Random isotopes in a harmonic Lieb lattice: the zero-point energy

Atoms of mass 1 on the infinite Lieb lattice (A sites at the corners of squares and B sites on their edges) have one displacement x each. An A site (1/3 of all) has 4 neighbours, and a B site has 2 neighbours. A bond costs ½K(x_i − x_j)², with K = 1, and each site has a tether ½x². Independently, with probability 1/4, each A atom has its mass multiplied by 1/4.
Bound the quantum ground-state energy per atom, e, with ħ = 1.

Bounds and ranges, including those in percent, are rounded outwards (lower ends down, upper ends up). Gaps and other percentages come from the printed bounds.

Let ξ = 1 or 4 be the factor on an A atom's inverse mass, so that ξ_k = ⟨ξᵏ⟩ = 7/4, 19/4, 67/4, 259/4. With D the force-constant matrix in mass-weighted coordinates, e = ½ tr √D per atom. This is 0.9254808 to 0.9254809 if every ξ = 1, and 1.2914495 to 1.2914496 if every ξ = 4. It is jointly concave in the ξ's and, as a trace norm, jointly convex in their square roots. By Jensen's inequality, the uniform crystal with ξ = 7/4 gives e ≤ 1.042920, and that with ξ = 25/16 = ⟨√ξ⟩² gives e ≥ 1.016329. With Φ the force constants, D has the spectrum of D′ = √Φ M⁻¹ √Φ, which is linear in the ξ's. Raising one ξ lowers D′^(−1/2), and with it the slope of e in any other, so e is also concave in the probability. Two pure domains thus give e ≥ 3/4 × 0.9254808 + 1/4 × 1.2914495 ≥ 1.016972.

At most μ₀ = 1 mode per atom can have ω > 0. The moments μ_k = tr Dᵏ per atom are sums over closed walks on the atoms. Staying has the weight 5/m on A and 3/m on B, and stepping along a bond −K/m. Using one A atom j times brings a factor ξ_j:
μ₁ = 2 + (5/3)ξ₁ = 59/12
μ₂ = 6 + (8/3)ξ₁ + (25/3)ξ₂ = 201/4
μ₃ = 18 + 12ξ₁ + 20ξ₂ + (125/3)ξ₃ = 9983/12
μ₄ = 54 + 48ξ₁ + (272/3)ξ₂ + (8/3)ξ₁² + (400/3)ξ₃ + (625/3)ξ₄ = 65199/4

Now 2e sums ω over the modes, and μ_k sums ω²ᵏ. By Hölder's inequality, e ≤ ½√(μ₀μ₁) ≤ 1.1087 and e ≥ ½√(μ₁³/μ₂) ≥ 0.7689. Polynomials that are nonnegative for ω ≥ 0 and have no odd power beyond ω, summed over the modes, do better:
(ω − 2)²(ω − 4.5)²(ω² + 13ω + 51.25) = ω⁶ − 57.5ω⁴ + 1647.8125ω² − 4943.25ω + 4151.25 ≥ 0, so 9886.5e ≤ 4151.25μ₀ + 1647.8125μ₁ − 57.5μ₂ + μ₃, or e ≤ 1.0313.
ω(ω − 2)²(ω − 5)²(59ω³ + 826ω² + 3971ω + 6860) = 59ω⁸ − 3522ω⁶ + 68219ω⁴ − 563300ω² + 686000ω ≥ 0, so 1372000e ≥ 563300μ₁ − 68219μ₂ + 3522μ₃ − 59μ₄, or e ≥ 0.9547.

Such polynomials with n double roots need the moments up to μ_2n, and the best roots are Gauss nodes. The moments are exact, from an expansion in the fluctuations of ξ with the listed number of terms.
n | μ_2n/μ_(2n−1) | terms | e ≥ | e ≤ | gap/upper bound | seconds from n − 1 to n
2 | 19.6 | 82 | 0.974 | 1.029 | 5.3% | 0.002
3 | 20.8 | 259 | 1.0117 | 1.0180 | 0.62% | 0.002
4 | 20.9 | 655 | 1.0137 | 1.0174 | 0.36% | 0.003
5 | 20.9 | 1642 | 1.01646 | 1.01702 | 0.055% | 0.004
6 | 20.9 | 3700 | 1.016845 | 1.016987 | 0.014% | 0.008
8 | 20.9 | 19068 | 1.016967 | 1.016978 | 0.0011% | 0.03
The moments haven't caught up with the lower bound from uniform crystals, and 1.016972 ≤ e ≤ 1.016978.

The random mixture lies at most 0.00050% above two pure domains. At other probabilities, with n = 13:
probability | μ₁ | μ₂ | e ≥ | e ≤ | excess over domains
0.1 | 25/6 | 30.3 | 0.962079 | 0.962080 | 0.0001% to 0.0003%
0.5 | 37/6 | 83.5 | 1.108471 | 1.108472 | 0.0005% to 0.0007%
0.75 | 89/12 | 116.75 | 1.199961 | 1.199962 | 0.0002% to 0.0004%
0.9 | 49/6 | 136.7 | 1.254854 | 1.254855 | 0.0001% to 0.0002%